Which types of cubic operator raise the lower bound

Example 1: NaP at 5.75 Å (singlet), in cc-pVDZ

NaP, with its nuclei 5.75 Å apart along z. We keep 6 electrons in 26 localized RHF/cc-pVDZ orbitals, and freeze 20 core electrons. Filled in Hartree–Fock: 1 = σ(Na–P), 2 = s(P), 3 = px(P). Empty: 4 = sp(Na), 5 = py(Na), 6 = px(Na), 7 = σ*(Na–P), 8 = py(P). Outer (empty, and beyond the valence shells): 9–17 = s, px, py, pz, dxy, dyz, dz², dxz, dx²−y² on Na; 18–26 = s, px, py, pz, dxy, dyz, dz², dxz, dx²−y² on P.

H is the Hamiltonian in these orbitals, defined by its integrals rounded to doubles, and E₀ is its lowest singlet energy, in this finite basis and not the continuum. Energies are in millihartree, measured from the Hartree–Fock energy, rounded to −502.39972 hartree. Hartree–Fock means the solution that our iterations reach, which need not be the lowest. Bounds are proved, rounding errors included, and other numbers are only computed. The bounds are rounded outwards, and the windows between them come from the printed numbers, as do percentages. A solve can stop short of its optimum, usually by under 0.1 millihartree, so two solves of the same program can differ slightly.

A lower bound L comes from a semidefinite program that writes H − L as a sum of squares, plus terms that vanish at this electron number and spin. The P, Q and G conditions supply the squares O†O in which O is a sum of terms a_p a_q (P), of terms a†_p a†_q (Q), or of terms a†_p a_q and a constant (G). The T2′ condition supplies (C + u)†(C + u) + (C + v)(C + v)†, whose three-body parts cancel. Here C is a sum of cubic terms a†_p a_q a_r, and u and v are sums of single annihilators. We use the doublet part of T2′, in which C has spin ½ and is a sum of terms E_pq a_r, where E_pq = a†_p↑ a_q↑ + a†_p↓ a_q↓. The dual program minimizes the energy over one- and two-electron density matrices that give the vanishing terms a zero mean and no allowed square a negative one. No real state need have these relaxed density matrices. A square's mean is a quadratic form in its coefficients, so each condition says that this form's matrix has no negative eigenvalue. To write it, we normal-order the terms with respect to Hartree–Fock, and count distinct products of spin-orbital operators as orthonormal.

An upper bound comes from a trial state, for which we try two or more choices of orbitals and starting point, suggested by a rough solve with T2′, and keep the most promising. Apart from the bound, we compute the state's second-order perturbation correction, from a random sample of its terms if there are too many to sum.

A selected-CI trial state of about 33,000 determinants in natural orbitals gives E₀ ≤ −181.0, and second-order perturbation theory would lower its energy by 0.01. P, Q and G give E₀ ≥ −228.9, so the window between the bounds is 47.9 wide.

The whole T2′ matrix has rows for 26³ = 17576 index triples pqr. It gives E₀ ≥ −187.4, a window of 6.4. We now build it up by type, with u and v ranging over all orbitals. We sort the orbitals into classes: c = 1, 3, 7, 8 (most correlated, with an occupation in the trial state more than 0.3 from Hartree–Fock's); f = 2 (other filled); e = 4–6, 9–26 (other empty). A pattern such as e†ce stands for the terms a†_p a_q a_r with p in e, one of q and r in c and the other in e. Each round tries adding each of several patterns, and keeps the one that gains most per new triple. We stop after 11 rounds, or sooner if we have 94% of the whole matrix's gain or fewer than three candidates.

Before trying a change, we find the lowest and the fifth-lowest eigenvalue of the enlarged T2′ matrix at the present relaxed density matrices, in thousandths. A negative eigenvalue is a violation, and any above −0.05 is shown as 0.

We consider the patterns with a class for every index. A round's candidates are those that hold under 45% of all triples and would add something, counting as one any that would add the same triples. If that makes 20 or more, we cut them down to those that would add at least 10% to our triples, or at least 2% of all triples. If there are more than twelve candidates, we make a quick estimate of the lowest eigenvalue with each, and try the seven with the lowest ratio of that to (new triples)^0.6, and four others at random.

Round 1. We try 11 of the 17 candidates.
pattern | new triples | lowest eigenvalue | fifth
c†cc | 64 | −3.0 | 0
c†cf | 32 | 0 | 0
c†ce | 672 | −9.9 | 0
c†ff | 4 | 0 | 0
c†ee | 1764 | 0 | 0
f†cf | 8 | −5.8 | 0
f†ce | 168 | 0 | 0
f†ff | 1 | 0 | 0
f†fe | 42 | 0 | 0
e†cc | 336 | −0.1 | 0
e†ce | 3528 | −1.7 | −1.6
Gains (here and below, from the unrounded bounds), largest first: c†ce 1.8, e†ce 0.88, f†cf 0.07, c†cc 0.00, c†cf 0.00, c†ff 0.00, c†ee 0.00, f†ce 0.00, f†ff 0.00, f†fe 0.00, e†cc 0.00.
We add f†cf, which makes 8 triples and gives E₀ ≥ −228.8, a window of 47.8.

Round 2, with f†cf. We try 11 of the 16 candidates.
pattern | new triples | lowest eigenvalue | fifth
c†cc | 64 | −4.1 | 0
c†cf | 32 | −3.8 | 0
c†ce | 672 | −10.5 | 0
c†fe | 168 | −2.9 | 0
f†cc | 16 | −4.7 | 0
f†ce | 168 | −5.4 | 0
f†ff | 1 | 0 | 0
f†fe | 42 | −1.2 | 0
e†ce | 3528 | −1.7 | −1.6
e†ff | 21 | 0 | 0
e†fe | 882 | −0.4 | 0
Gains, largest first: c†ce 1.8, e†ce 1.1, f†cc 0.12, f†ce 0.11, c†cf 0.10, c†fe 0.08, f†fe 0.04, e†fe 0.02, f†ff 0.01, e†ff 0.01, c†cc 0.00.
We add f†ff, which makes 9 triples and gives E₀ ≥ −228.8, a window of 47.8.

Round 3, with f†cf and f†ff. We try 11 of the 15 candidates.
pattern | new triples | lowest eigenvalue | fifth
c†cc | 64 | −4.1 | 0
c†cf | 32 | −3.9 | 0
c†ce | 672 | −25.6 | 0
c†ff | 4 | 0 | 0
c†fe | 168 | −2.9 | 0
f†cc | 16 | −4.7 | 0
f†ce | 168 | −5.5 | 0
f†fe | 42 | −1.2 | 0
f†ee | 441 | 0 | 0
e†ff | 21 | 0 | 0
e†fe | 882 | −0.8 | 0
Gains, largest first: c†ce 6.6, f†cc 0.13, f†ce 0.13, c†cf 0.12, c†fe 0.09, f†fe 0.03, c†cc 0.02, e†ff 0.02, c†ff 0.01, f†ee 0.01, e†fe 0.01.
We add c†ce, which makes 681 triples and gives E₀ ≥ −222.2, a window of 41.2.

Round 4, with f†cf, f†ff and c†ce. We try 11 of the 14 candidates.
pattern | new triples | lowest eigenvalue | fifth
c†cc | 64 | −25.8 | 0
c†cf | 32 | −5.9 | 0
c†ff | 4 | −0.6 | 0
c†fe | 168 | −4.6 | −2.7
f†cc | 16 | −0.6 | 0
f†fe | 42 | −0.2 | 0
f†ee | 441 | −7.7 | 0
e†cc | 336 | −2.5 | −2.0
e†ce | 3528 | −2.7 | −1.3
e†ff | 21 | −0.1 | 0
e†fe | 882 | −4.0 | −2.0
Gains, largest first: e†fe 4.7, f†ee 2.7, e†ce 2.6, c†cf 1.2, c†fe 0.69, e†cc 0.28, c†ff 0.20, f†cc 0.06, c†cc 0.05, f†fe 0.04, e†ff 0.03.
We add c†ff, which makes 685 triples and gives E₀ ≥ −222.0, a window of 41.0.

Round 5, with f†cf, f†ff, c†ce and c†ff. We try 11 of the 13 candidates.
pattern | new triples | lowest eigenvalue | fifth
c†cc | 64 | −29.3 | −0.1
c†cf | 32 | −5.7 | 0
c†fe | 168 | −4.6 | −2.9
f†cc | 16 | −0.6 | 0
f†ce | 168 | −0.4 | 0
f†fe | 42 | −0.1 | 0
f†ee | 441 | −7.3 | 0
e†cc | 336 | −2.6 | −2.2
e†cf | 168 | −0.3 | 0
e†ce | 3528 | −2.6 | −1.3
e†fe | 882 | −3.9 | −2.0
Gains, largest first: e†fe 4.7, e†ce 2.7, f†ee 2.6, c†cf 1.1, c†fe 0.69, e†cc 0.22, f†ce 0.12, e†cf 0.10, c†cc 0.09, f†cc 0.07, f†fe 0.05.
We add c†cf, which makes 717 triples and gives E₀ ≥ −220.9, a window of 39.9.

Round 6, with f†cf, f†ff, c†ce, c†ff and c†cf.
pattern | new triples | lowest eigenvalue | fifth
c†cc | 64 | −31.3 | −0.3
c†fe | 168 | −1.7 | 0
c†ee | 1764 | −6.6 | 0
f†cc | 16 | −0.8 | 0
f†ce | 168 | −0.6 | 0
f†fe | 42 | −0.2 | 0
f†ee | 441 | −8.3 | 0
e†cc | 336 | −7.3 | −7.2
e†cf | 168 | −3.8 | 0
e†ce | 3528 | −3.5 | −1.9
e†ff | 21 | −1.3 | −0.9
e†fe | 882 | −4.3 | −2.0
Gains, largest first: e†cc 7.8, e†fe 4.4, e†ce 4.3, f†ee 2.6, c†ee 2.2, e†cf 0.51, c†fe 0.31, f†ce 0.19, f†cc 0.13, c†cc 0.06, f†fe 0.06, e†ff 0.03.
We add e†cc, which makes 1053 triples and gives E₀ ≥ −213.2, a window of 32.2.

Round 7, with f†cf, f†ff, c†ce, c†ff, c†cf and e†cc.
pattern | new triples | lowest eigenvalue | fifth
c†cc | 64 | −33.0 | −0.7
c†fe | 168 | −3.2 | −0.1
c†ee | 1764 | −10.2 | −0.7
f†cc | 16 | −0.6 | −0.1
f†ce | 168 | −0.9 | 0
f†fe | 42 | −0.5 | −0.4
f†ee | 441 | −6.2 | 0
e†cf | 168 | −4.0 | −2.0
e†ce | 3528 | −3.7 | −2.2
e†ff | 21 | −2.5 | −2.2
e†fe | 882 | −3.7 | −1.2
Gains, largest first: e†ce 6.0, e†cf 5.2, e†ff 4.7, c†ee 4.0, e†fe 3.7, f†ee 1.7, f†fe 1.0, c†fe 0.88, c†cc 0.58, f†cc 0.40, f†ce 0.36.
We add e†ff, which makes 1074 triples and gives E₀ ≥ −208.4, a window of 27.4.

Round 8, with f†cf, f†ff, c†ce, c†ff, c†cf, e†cc and e†ff.
pattern | new triples | lowest eigenvalue | fifth
c†cc | 64 | −19.3 | −0.7
c†fe | 168 | −2.2 | 0
c†ee | 1764 | −13.0 | −0.4
f†cc | 16 | −2.1 | −0.1
f†ce | 168 | −1.3 | 0
f†fe | 42 | −0.5 | −0.1
f†ee | 441 | −2.3 | 0
e†cf | 168 | −4.9 | −2.4
e†ce | 3528 | −3.9 | −2.3
e†fe | 882 | −4.4 | −1.4
Gains, largest first: e†cf 9.1, e†ce 6.9, c†ee 4.6, e†fe 4.0, f†ee 0.74, f†cc 0.72, c†cc 0.66, c†fe 0.61, f†fe 0.48, f†ce 0.47.
We add e†cf, which makes 1242 triples and gives E₀ ≥ −199.3, a window of 18.3.

Round 9, with f†cf, f†ff, c†ce, c†ff, c†cf, e†cc, e†ff and e†cf.
pattern | new triples | lowest eigenvalue | fifth
c†cc | 64 | −34.1 | −1.8
c†fe | 168 | −0.9 | 0
c†ee | 1764 | −5.5 | −0.3
f†cc | 16 | −1.5 | −0.1
f†ce | 168 | −2.2 | 0
f†fe | 42 | −0.1 | 0
f†ee | 441 | −3.4 | 0
e†ce | 3528 | −4.0 | −0.8
e†fe | 882 | −3.3 | −1.1
Gains, largest first: e†ce 3.1, e†fe 2.6, c†ee 2.2, c†cc 1.7, f†ee 0.90, f†cc 0.85, f†ce 0.58, c†fe 0.35, f†fe 0.16.
We add f†cc, which makes 1258 triples and gives E₀ ≥ −198.5, a window of 17.5.

Round 10, with f†cf, f†ff, c†ce, c†ff, c†cf, e†cc, e†ff, e†cf and f†cc.
pattern | new triples | lowest eigenvalue | fifth
c†cc | 64 | −30.9 | −1.6
c†fe | 168 | −0.9 | 0
c†ee | 1764 | −5.1 | −0.3
f†ce | 168 | −3.8 | 0
f†fe | 42 | −0.2 | 0
f†ee | 441 | −4.1 | 0
e†ce | 3528 | −4.5 | −0.8
e†fe | 882 | −2.8 | −1.0
Gains, largest first: e†ce 3.5, e†fe 2.4, c†ee 2.1, c†cc 1.7, f†ee 1.2, f†ce 1.0, c†fe 0.32, f†fe 0.17.
We add c†cc, which makes 1322 triples and gives E₀ ≥ −196.8, a window of 15.8.

Round 11, with f†cf, f†ff, c†ce, c†ff, c†cf, e†cc, e†ff, e†cf, f†cc and c†cc.
pattern | new triples | lowest eigenvalue | fifth
c†fe | 168 | −1.0 | −0.3
c†ee | 1764 | −5.2 | −0.7
f†ce | 168 | −3.9 | −0.3
f†fe | 42 | −0.9 | −0.3
f†ee | 441 | −4.1 | −0.3
e†ce | 3528 | −4.5 | −0.9
e†fe | 882 | −2.8 | −1.0
Gains, largest first: e†ce 3.2, e†fe 2.4, c†ee 2.2, f†ee 1.2, f†ce 1.1, c†fe 0.29, f†fe 0.19.
We add f†ce, which makes 1490 triples and gives E₀ ≥ −195.7, a window of 14.7.

So 8.5% of the triples gain 33.2 of the possible 41.5, or 80%.

Example 2: germylene with its Ge–H3 bond stretched to 2.65 Å, in 6-31G

The definitions and methods carry over from above, with every symbol now referring to this example.

Germylene (GeH₂, SMILES [GeH2]), with its Ge–H3 bond stretched from 1.61 to 2.65 Å. Its nuclei are fixed at these points, in Å:
Ge 0.04 0.084 0
H2 −1.551 −0.145 0
H3 0.256 −2.557 0
We keep 6 electrons in 17 localized RHF/6-31G orbitals, and freeze 28 core electrons. Filled in Hartree–Fock: 1 = s(Ge), 2 = σ(Ge–H2), 3 = σ(Ge–H3). Empty: 4 = pz(Ge), 5 = σ*(Ge–H2), 6 = σ*(Ge–H3). Outer (empty, and beyond the valence shells): 7–15 = s, px, py, pz, dxy, dyz, dz², dxz, dx²−y² on Ge; 16 = s on H2; 17 = s on H3.

Energies are in millihartree, measured from the Hartree–Fock energy, rounded to −2076.03333 hartree.

A selected-CI trial state of about 20,000 determinants in natural orbitals gives E₀ ≤ −94.34, and second-order perturbation theory would lower its energy by 0.01. P, Q and G give E₀ ≥ −104.53, so the window between the bounds is 10.19 wide.

The whole T2′ matrix has rows for 17³ = 4913 index triples pqr. It gives E₀ ≥ −94.64, a window of 0.30. We now build it up by type, with u and v ranging over all orbitals. We sort the orbitals into classes: f = 1–3 (filled); e = 4–6 (empty valence); o = 7–17 (outer). A pattern such as o†fo stands for the terms a†_p a_q a_r with p in o, one of q and r in f and the other in o.

We consider the patterns with a class for every index.

Round 1. We try 11 of the 18 candidates.
pattern | new triples | lowest eigenvalue | fifth
f†ff | 27 | 0 | 0
f†fe | 54 | −2.8 | 0
f†fo | 198 | 0 | 0
f†oo | 363 | 0 | 0
e†ff | 27 | −4.1 | 0
e†fe | 54 | −4.8 | 0
e†fo | 198 | 0 | 0
e†ee | 27 | 0 | 0
o†ff | 99 | 0 | 0
o†fe | 198 | 0 | 0
o†ee | 99 | 0 | 0
Gains (here and below, from the unrounded bounds), largest first: e†ff 0.46, e†fe 0.18, f†fe 0.14, f†ff 0.00, f†fo 0.00, f†oo 0.00, e†fo 0.00, e†ee 0.00, o†ff 0.00, o†fe 0.00, o†ee 0.00.
We add e†ff, which makes 27 triples and gives E₀ ≥ −104.07, a window of 9.73.

Round 2, with e†ff. We try 11 of the 17 candidates.
pattern | new triples | lowest eigenvalue | fifth
f†ff | 27 | −3.9 | 0
f†fe | 54 | −5.7 | −1.0
f†eo | 198 | 0 | 0
e†fe | 54 | −4.4 | −0.6
e†fo | 198 | −0.2 | 0
e†ee | 27 | −5.7 | 0
e†eo | 198 | −0.2 | 0
o†ff | 99 | −3.8 | 0
o†fe | 198 | −1.3 | 0
o†ee | 99 | −1.4 | 0
o†eo | 726 | −1.8 | 0
Gains, largest first: o†ff 0.75, f†fe 0.70, f†ff 0.41, o†eo 0.36, e†fe 0.33, e†ee 0.17, o†ee 0.14, o†fe 0.13, e†fo 0.03, e†eo 0.03, f†eo 0.00.
We add f†ff, which makes 54 triples and gives E₀ ≥ −103.65, a window of 9.31.

Round 3, with e†ff and f†ff. We try 11 of the 16 candidates.
pattern | new triples | lowest eigenvalue | fifth
f†fe | 54 | −8.8 | −3.1
f†fo | 198 | −0.9 | 0
f†ee | 27 | −3.7 | 0
e†fe | 54 | −6.3 | −3.1
e†ee | 27 | −3.8 | 0
e†eo | 198 | −0.5 | 0
o†ff | 99 | −3.9 | 0
o†fe | 198 | −1.6 | 0
o†fo | 726 | −1.6 | −0.2
o†ee | 99 | −1.4 | 0
o†eo | 726 | −1.9 | 0
Gains, largest first: o†ff 1.1, f†fe 0.94, e†fe 0.89, o†eo 0.55, o†fo 0.47, o†fe 0.29, f†ee 0.27, e†ee 0.25, o†ee 0.22, f†fo 0.18, e†eo 0.08.
We add f†fe, which makes 108 triples and gives E₀ ≥ −102.72, a window of 8.38.

Round 4, with e†ff, f†ff and f†fe. We try 11 of the 15 candidates.
pattern | new triples | lowest eigenvalue | fifth
f†fo | 198 | −1.7 | −0.6
f†ee | 27 | −2.9 | −0.5
f†eo | 198 | −2.2 | −0.1
e†fe | 54 | −4.4 | −1.1
e†fo | 198 | −1.7 | −0.1
e†ee | 27 | −1.9 | −0.8
e†eo | 198 | −1.4 | −0.2
o†ff | 99 | −3.8 | −1.2
o†fo | 726 | −2.0 | −0.7
o†ee | 99 | −2.2 | −0.4
o†oo | 1331 | −0.9 | 0
Gains, largest first: o†ff 1.4, o†fo 0.72, e†fe 0.70, f†fo 0.43, o†oo 0.43, o†ee 0.40, f†ee 0.34, f†eo 0.34, e†fo 0.32, e†ee 0.31, e†eo 0.19.
We add o†ff, which makes 207 triples and gives E₀ ≥ −101.36, a window of 7.02.

Round 5, with e†ff, f†ff, f†fe and o†ff. We try 11 of the 14 candidates.
pattern | new triples | lowest eigenvalue | fifth
f†fo | 198 | −1.3 | −0.4
f†ee | 27 | −2.6 | −0.5
f†eo | 198 | −1.4 | −0.1
e†fe | 54 | −5.3 | −1.2
e†fo | 198 | −1.1 | −0.2
e†ee | 27 | −2.1 | −0.8
e†eo | 198 | −0.8 | −0.1
o†fe | 198 | −1.5 | −0.5
o†fo | 726 | −1.4 | −0.7
o†ee | 99 | −0.9 | −0.3
o†oo | 1331 | −0.4 | −0.1
Gains, largest first: e†fe 1.3, o†fe 0.94, o†fo 0.84, f†ee 0.46, f†fo 0.36, e†fo 0.33, e†ee 0.29, f†eo 0.27, o†ee 0.27, o†oo 0.27, e†eo 0.19.
We add e†fe, which makes 261 triples and gives E₀ ≥ −100.09, a window of 5.75.

Round 6, with e†ff, f†ff, f†fe, o†ff and e†fe. We try 11 of the 13 candidates.
pattern | new triples | lowest eigenvalue | fifth
f†fo | 198 | −1.1 | −0.4
f†ee | 27 | −2.2 | −0.3
f†eo | 198 | −2.8 | −0.2
f†oo | 363 | −1.7 | 0
e†fo | 198 | −1.9 | −0.2
e†ee | 27 | −2.3 | −0.3
e†eo | 198 | −0.6 | −0.1
e†oo | 363 | −0.6 | 0
o†fe | 198 | −1.9 | −0.6
o†ee | 99 | −0.8 | −0.2
o†eo | 726 | −1.3 | −0.5
Gains, largest first: o†fe 1.1, o†eo 0.75, f†eo 0.69, e†fo 0.68, f†ee 0.39, f†fo 0.39, f†oo 0.39, e†eo 0.24, o†ee 0.24, e†ee 0.17, e†oo 0.11.
We add f†ee, which makes 288 triples and gives E₀ ≥ −99.71, a window of 5.37.

Round 7, with e†ff, f†ff, f†fe, o†ff, e†fe and f†ee.
pattern | new triples | lowest eigenvalue | fifth
f†fo | 198 | −1.0 | −0.3
f†eo | 198 | −4.5 | −0.5
f†oo | 363 | −2.2 | −0.2
e†fo | 198 | −2.7 | −0.4
e†ee | 27 | −1.7 | −0.4
e†eo | 198 | −0.8 | −0.2
e†oo | 363 | −0.7 | −0.1
o†fe | 198 | −1.6 | −0.6
o†fo | 726 | −2.6 | −1.1
o†ee | 99 | −0.8 | −0.3
o†eo | 726 | −1.3 | −0.5
o†oo | 1331 | −0.5 | −0.2
Gains, largest first: o†fo 1.8, f†eo 1.3, o†fe 1.1, e†fo 1.0, o†eo 0.78, f†oo 0.58, f†fo 0.41, o†oo 0.35, e†eo 0.28, o†ee 0.27, e†ee 0.18, e†oo 0.14.
We add e†ee, which makes 315 triples and gives E₀ ≥ −99.52, a window of 5.18.

Round 8, with e†ff, f†ff, f†fe, o†ff, e†fe, f†ee and e†ee.
pattern | new triples | lowest eigenvalue | fifth
f†fo | 198 | −1.1 | −0.3
f†eo | 198 | −4.3 | −0.3
f†oo | 363 | −2.0 | 0
e†fo | 198 | −2.6 | −0.3
e†eo | 198 | −0.9 | −0.3
e†oo | 363 | −0.8 | 0
o†fe | 198 | −1.6 | −0.5
o†fo | 726 | −2.5 | −0.9
o†ee | 99 | −0.7 | −0.2
o†eo | 726 | −1.3 | −0.8
o†oo | 1331 | −0.4 | −0.2
Gains, largest first: o†fo 1.7, f†eo 1.3, o†fe 1.1, e†fo 1.0, o†eo 0.79, f†oo 0.54, f†fo 0.41, o†oo 0.33, e†eo 0.29, o†ee 0.23, e†oo 0.14.
We add f†eo, which makes 513 triples and gives E₀ ≥ −98.22, a window of 3.88.

Round 9, with e†ff, f†ff, f†fe, o†ff, e†fe, f†ee, e†ee and f†eo.
pattern | new triples | lowest eigenvalue | fifth
f†fo | 198 | −0.8 | −0.2
f†oo | 363 | −2.9 | −0.1
e†fo | 198 | −0.9 | −0.2
e†eo | 198 | −0.5 | −0.1
e†oo | 363 | −0.7 | 0
o†fe | 198 | −1.5 | −0.5
o†fo | 726 | −2.6 | −0.7
o†ee | 99 | −0.5 | −0.1
o†eo | 726 | −1.3 | −0.5
o†oo | 1331 | −0.5 | −0.1
Gains, largest first: o†fo 1.7, f†oo 1.1, o†fe 0.99, o†eo 0.59, e†fo 0.43, o†oo 0.39, f†fo 0.31, e†eo 0.21, e†oo 0.17, o†ee 0.15.
We add o†fe, which makes 711 triples and gives E₀ ≥ −97.23, a window of 2.89.

Round 10, with e†ff, f†ff, f†fe, o†ff, e†fe, f†ee, e†ee, f†eo and o†fe.
pattern | new triples | lowest eigenvalue | fifth
f†fo | 198 | −0.6 | −0.1
f†oo | 363 | −2.8 | −0.2
e†fo | 198 | −0.8 | −0.3
e†eo | 198 | −0.2 | 0
e†oo | 363 | −0.4 | 0
o†fo | 726 | −2.6 | −0.6
o†ee | 99 | −0.8 | −0.2
o†eo | 726 | −1.2 | −0.4
o†oo | 1331 | −0.4 | −0.1
Gains, largest first: o†fo 1.5, f†oo 1.1, o†eo 0.49, e†fo 0.45, o†oo 0.29, f†fo 0.23, o†ee 0.20, e†eo 0.12, e†oo 0.10.
We add f†oo, which makes 1074 triples and gives E₀ ≥ −96.16, a window of 1.82.

Round 11, with e†ff, f†ff, f†fe, o†ff, e†fe, f†ee, e†ee, f†eo, o†fe and f†oo.
pattern | new triples | lowest eigenvalue | fifth
f†fo | 198 | −0.8 | 0
e†fo | 198 | −0.6 | −0.2
e†eo | 198 | −0.3 | 0
e†oo | 363 | −0.1 | 0
o†fo | 726 | −1.1 | −0.4
o†ee | 99 | −0.5 | −0.2
o†eo | 726 | −0.8 | −0.2
o†oo | 1331 | −0.2 | −0.1
Gains, largest first: o†fo 0.69, o†eo 0.37, e†fo 0.28, f†fo 0.24, o†ee 0.17, e†eo 0.14, o†oo 0.13, e†oo 0.08.
We add o†ee, which makes 1173 triples and gives E₀ ≥ −95.99, a window of 1.65.

So 24% of the triples gain 8.54 of the possible 9.89, or 86%.

Example 3: BeS at 2.25 Å (singlet), in 6-31G*

The definitions and methods carry over from above, with every symbol now referring to this example.

BeS, with its nuclei 2.25 Å apart along z. We keep 8 electrons in 26 localized RHF/6-31G* orbitals, and freeze 12 core electrons. Filled in Hartree–Fock: 1 = σ(Be–S), 2 = s(S), 3 = px(S), 4 = py(S). Empty: 5 = pz(Be), 6 = px(Be), 7 = py(Be), 8 = σ*(Be–S). Outer (empty, and beyond the valence shells): 9–17 = s, px, py, pz, dxy, dyz, dz², dxz, dx²−y² on Be; 18–26 = s, px, py, pz, dxy, dyz, dz², dxz, dx²−y² on S.

Energies are in millihartree, measured from the Hartree–Fock energy, rounded to −412.03957 hartree.

A selected-CI trial state of about 500,000 determinants in natural orbitals gives E₀ ≤ −195.6, and second-order perturbation theory would lower its energy by 0.14. P, Q and G give E₀ ≥ −256.2, so the window between the bounds is 60.6 wide.

The whole T2′ matrix has rows for 26³ = 17576 index triples pqr. It gives E₀ ≥ −201.6, a window of 6.0. We now build it up by type, with u and v ranging over all orbitals. We sort the orbitals into classes: n = 2–4 (filled, on one atom); f = 1 (other filled); e = 5–8 (empty valence); o = 9–26 (outer). A pattern such as o†no stands for the terms a†_p a_q a_r with p in o, one of q and r in n and the other in o, and ∗ is any orbital.

We consider the patterns with at most one ∗.

Round 1. We try 11 of the 64 candidates.
pattern | new triples | lowest eigenvalue | fifth
n†n∗ | 441 | −6.1 | 0
n†o∗ | 1836 | −14.3 | 0
f†ee | 16 | 0 | 0
e†ne | 96 | 0 | 0
e†n∗ | 588 | −1.8 | 0
e†e∗ | 768 | −1.8 | 0
o†nf | 108 | 0 | 0
o†n∗ | 2646 | −2.5 | −1.4
o†eo | 2592 | −0.9 | −0.3
∗†nn | 234 | −4.6 | −0.4
∗†no | 2808 | −6.1 | −1.3
Gains (here and below, from the unrounded bounds), largest first: ∗†no 3.1, ∗†nn 3.0, n†o∗ 3.0, o†n∗ 1.9, n†n∗ 0.14, e†n∗ 0.02, o†eo 0.01, f†ee 0.00, e†ne 0.00, e†e∗ 0.00, o†nf 0.00.
We add ∗†nn, which makes 234 triples and gives E₀ ≥ −253.3, a window of 57.7.

Round 2, with ∗†nn. We try 11 of the 51 candidates.
pattern | new triples | lowest eigenvalue | fifth
n†ne | 72 | −1.9 | −0.1
n†eo | 432 | −0.7 | 0
f†ne | 24 | −2.1 | 0
f†n∗ | 138 | −3.3 | −0.2
e†ne | 96 | −3.6 | −0.3
e†n∗ | 552 | −6.5 | −2.4
e†f∗ | 204 | −6.2 | −0.5
o†nf | 108 | −2.7 | −0.5
o†fe | 144 | −1.0 | −0.2
o†oo | 5832 | −2.3 | −1.0
∗†nf | 156 | −4.2 | −2.0
Gains, largest first: ∗†nf 5.3, o†oo 3.2, o†nf 2.6, e†n∗ 1.8, e†f∗ 1.0, e†ne 0.32, n†ne 0.31, o†fe 0.26, f†n∗ 0.10, n†eo 0.09, f†ne 0.03.
We add ∗†nf, which makes 390 triples and gives E₀ ≥ −247.9, a window of 52.3.

Round 3, with ∗†nn and ∗†nf. We try 11 of the 43 candidates.
pattern | new triples | lowest eigenvalue | fifth
n†ee | 48 | −0.5 | 0
e†ne | 96 | −4.5 | −0.5
e†no | 432 | −3.4 | −0.5
e†f∗ | 180 | −6.4 | −0.3
e†ee | 64 | −5.4 | −0.1
e†e∗ | 768 | −12.7 | −2.7
o†no | 1944 | −3.1 | −1.7
o†eo | 2592 | −3.9 | −1.3
∗†ne | 624 | −12.2 | −4.8
∗†fe | 208 | −4.9 | −2.0
∗†ee | 416 | −7.8 | −2.6
Gains, largest first: ∗†ne 10.1, e†e∗ 4.7, ∗†ee 4.2, o†no 3.1, ∗†fe 3.1, o†eo 1.8, e†ne 1.3, e†f∗ 1.3, e†ee 0.81, e†no 0.69, n†ee 0.08.
We add ∗†ne, which makes 1014 triples and gives E₀ ≥ −237.8, a window of 42.2.

Round 4, with ∗†nn, ∗†nf and ∗†ne. We try 11 of the 32 candidates.
pattern | new triples | lowest eigenvalue | fifth
n†eo | 432 | −2.7 | −0.2
n†o∗ | 1836 | −17.1 | −1.4
f†no | 108 | −1.8 | −0.1
f†e∗ | 168 | −8.4 | −0.9
e†no | 432 | −3.5 | −0.5
e†f∗ | 180 | −9.7 | −2.7
e†e∗ | 672 | −9.4 | −3.5
o†fe | 144 | −4.1 | −0.8
o†f∗ | 810 | −4.8 | −2.1
∗†fe | 208 | −9.7 | −3.7
∗†ee | 416 | −10.4 | −3.1
Gains, largest first: ∗†fe 8.2, o†f∗ 6.9, n†o∗ 6.1, ∗†ee 5.4, o†fe 4.7, e†e∗ 4.3, e†f∗ 3.8, f†e∗ 1.4, e†no 1.4, n†eo 0.66, f†no 0.33.
We add ∗†fe, which makes 1222 triples and gives E₀ ≥ −229.7, a window of 34.1.

Round 5, with ∗†nn, ∗†nf, ∗†ne and ∗†fe. We try 11 of the 27 candidates.
pattern | new triples | lowest eigenvalue | fifth
n†no | 324 | −4.3 | −0.3
n†e∗ | 480 | −3.9 | −1.0
n†o∗ | 1836 | −15.6 | −1.5
f†e∗ | 160 | −8.4 | −0.2
f†o∗ | 612 | −5.5 | −0.4
e†no | 432 | −3.2 | −1.1
e†fo | 144 | −1.2 | −0.2
e†f∗ | 148 | −3.8 | −1.0
e†eo | 576 | −1.7 | −0.6
e†e∗ | 640 | −3.7 | −1.7
∗†ee | 416 | −15.1 | −3.1
Gains, largest first: n†o∗ 6.3, ∗†ee 5.1, e†e∗ 2.8, e†f∗ 2.1, f†o∗ 1.9, e†no 1.9, n†no 1.7, e†eo 1.5, n†e∗ 1.4, f†e∗ 0.70, e†fo 0.59.
We add e†f∗, which makes 1370 triples and gives E₀ ≥ −227.5, a window of 31.9.

Round 6, with ∗†nn, ∗†nf, ∗†ne, ∗†fe and e†f∗. We try 11 of the 25 candidates.
pattern | new triples | lowest eigenvalue | fifth
n†no | 324 | −4.6 | −0.3
n†eo | 432 | −2.5 | −0.1
n†e∗ | 480 | −3.9 | −0.9
n†o∗ | 1836 | −14.9 | −1.1
f†e∗ | 160 | −5.2 | −0.1
f†o∗ | 612 | −6.1 | −0.4
e†no | 432 | −3.3 | −0.6
e†e∗ | 640 | −2.3 | −1.2
o†fo | 648 | −1.9 | −0.5
o†eo | 2592 | −3.4 | −1.4
∗†ee | 416 | −10.2 | −2.7
Gains, largest first: n†o∗ 6.5, ∗†ee 4.4, o†eo 2.7, f†o∗ 2.3, e†e∗ 2.2, n†no 2.0, e†no 1.9, n†e∗ 1.4, o†fo 1.3, n†eo 0.87, f†e∗ 0.49.
We add ∗†ee, which makes 1786 triples and gives E₀ ≥ −223.1, a window of 27.5.

Round 7, with ∗†nn, ∗†nf, ∗†ne, ∗†fe, e†f∗ and ∗†ee. We try 11 of the 18 candidates.
pattern | new triples | lowest eigenvalue | fifth
n†no | 324 | −4.7 | −0.3
n†eo | 432 | −2.1 | −0.1
n†o∗ | 1836 | −15.9 | −1.5
f†oo | 324 | −2.3 | 0
f†o∗ | 612 | −6.8 | −0.3
e†no | 432 | −3.0 | −0.5
e†o∗ | 2304 | −5.5 | −0.8
o†f∗ | 666 | −3.1 | −1.3
∗†no | 2808 | −9.7 | −2.6
∗†fo | 792 | −2.7 | −0.6
∗†eo | 3744 | −5.0 | −2.2
Gains, largest first: ∗†no 11.6, n†o∗ 7.3, ∗†eo 4.4, e†o∗ 4.3, o†f∗ 2.8, n†no 2.2, f†o∗ 2.2, ∗†fo 2.0, e†no 1.9, n†eo 0.91, f†oo 0.55.
We add n†no, which makes 2110 triples and gives E₀ ≥ −220.9, a window of 25.3.

Round 8, with ∗†nn, ∗†nf, ∗†ne, ∗†fe, e†f∗, ∗†ee and n†no. We try 11 of the 17 candidates.
pattern | new triples | lowest eigenvalue | fifth
n†eo | 432 | −3.5 | −0.1
n†oo | 972 | −5.0 | −0.1
n†o∗ | 1512 | −11.1 | −0.2
f†oo | 324 | −2.2 | −0.1
f†o∗ | 612 | −7.4 | −0.3
e†no | 432 | −3.0 | −0.6
e†eo | 576 | −1.3 | −0.6
o†no | 1944 | −4.0 | −1.8
o†f∗ | 666 | −2.9 | −1.3
∗†no | 2484 | −6.6 | −2.4
∗†fo | 792 | −2.6 | −0.6
Gains, largest first: ∗†no 9.4, o†no 7.2, n†o∗ 5.1, o†f∗ 3.0, f†o∗ 2.6, e†no 2.3, ∗†fo 2.3, n†oo 2.2, n†eo 1.6, e†eo 1.5, f†oo 0.67.
We add e†no, which makes 2542 triples and gives E₀ ≥ −218.6, a window of 23.0.

Round 9, with ∗†nn, ∗†nf, ∗†ne, ∗†fe, e†f∗, ∗†ee, n†no and e†no. We try 11 of the 16 candidates.
pattern | new triples | lowest eigenvalue | fifth
n†eo | 432 | −2.6 | 0
n†oo | 972 | −4.1 | 0
n†o∗ | 1512 | −9.2 | −0.1
f†oo | 324 | −2.1 | 0
f†o∗ | 612 | −7.3 | −0.3
e†eo | 576 | −1.6 | −0.6
e†oo | 1296 | −0.7 | 0
e†o∗ | 1872 | −2.2 | −0.9
o†fo | 648 | −2.3 | −0.4
o†f∗ | 666 | −3.0 | −1.2
∗†no | 2052 | −5.1 | −1.7
Gains, largest first: ∗†no 7.1, n†o∗ 4.4, o†f∗ 2.9, f†o∗ 2.3, e†o∗ 2.3, n†oo 2.0, e†eo 1.7, o†fo 1.6, n†eo 1.3, f†oo 0.67, e†oo 0.55.
We add o†f∗, which makes 3208 triples and gives E₀ ≥ −215.7, a window of 20.1.

Round 10, with ∗†nn, ∗†nf, ∗†ne, ∗†fe, e†f∗, ∗†ee, n†no, e†no and o†f∗. We try 11 of the 13 candidates.
pattern | new triples | lowest eigenvalue | fifth
n†eo | 432 | −2.1 | 0
n†oo | 972 | −3.4 | 0
n†o∗ | 1512 | −7.8 | −0.2
f†oo | 324 | −0.5 | 0
f†o∗ | 612 | −4.8 | −0.2
e†o∗ | 1872 | −1.9 | −0.6
o†no | 1944 | −2.9 | −1.7
o†eo | 2592 | −1.8 | −0.7
o†oo | 5832 | −1.7 | −0.7
∗†no | 2052 | −4.6 | −1.7
∗†eo | 3744 | −4.0 | −1.3
Gains, largest first: ∗†no 6.9, o†no 6.2, ∗†eo 4.5, n†o∗ 3.9, o†oo 2.6, e†o∗ 2.1, o†eo 1.9, n†oo 1.7, f†o∗ 1.7, n†eo 1.2, f†oo 0.30.
We add ∗†no, which makes 5260 triples and gives E₀ ≥ −208.8, a window of 13.2.

Round 11, with ∗†nn, ∗†nf, ∗†ne, ∗†fe, e†f∗, ∗†ee, n†no, e†no, o†f∗ and ∗†no.
pattern | new triples | lowest eigenvalue | fifth
n†eo | 432 | −1.5 | −0.1
n†oo | 972 | −1.3 | −0.1
n†o∗ | 1512 | −4.4 | −0.2
f†o∗ | 504 | −1.1 | −0.1
e†eo | 576 | −0.8 | −0.2
e†oo | 1296 | −0.2 | 0
e†o∗ | 1872 | −1.1 | −0.3
o†eo | 2592 | −1.0 | −0.7
o†oo | 5832 | −0.7 | −0.6
∗†eo | 3744 | −3.2 | −1.0
Gains, largest first: ∗†eo 4.0, n†o∗ 2.5, o†eo 1.9, e†o∗ 1.5, n†eo 1.1, e†eo 1.1, o†oo 1.1, f†o∗ 0.82, n†oo 0.80, e†oo 0.37.
We add n†eo, which makes 5692 triples and gives E₀ ≥ −207.7, a window of 12.1.

So 32% of the triples gain 48.5 of the possible 54.6, or 89%.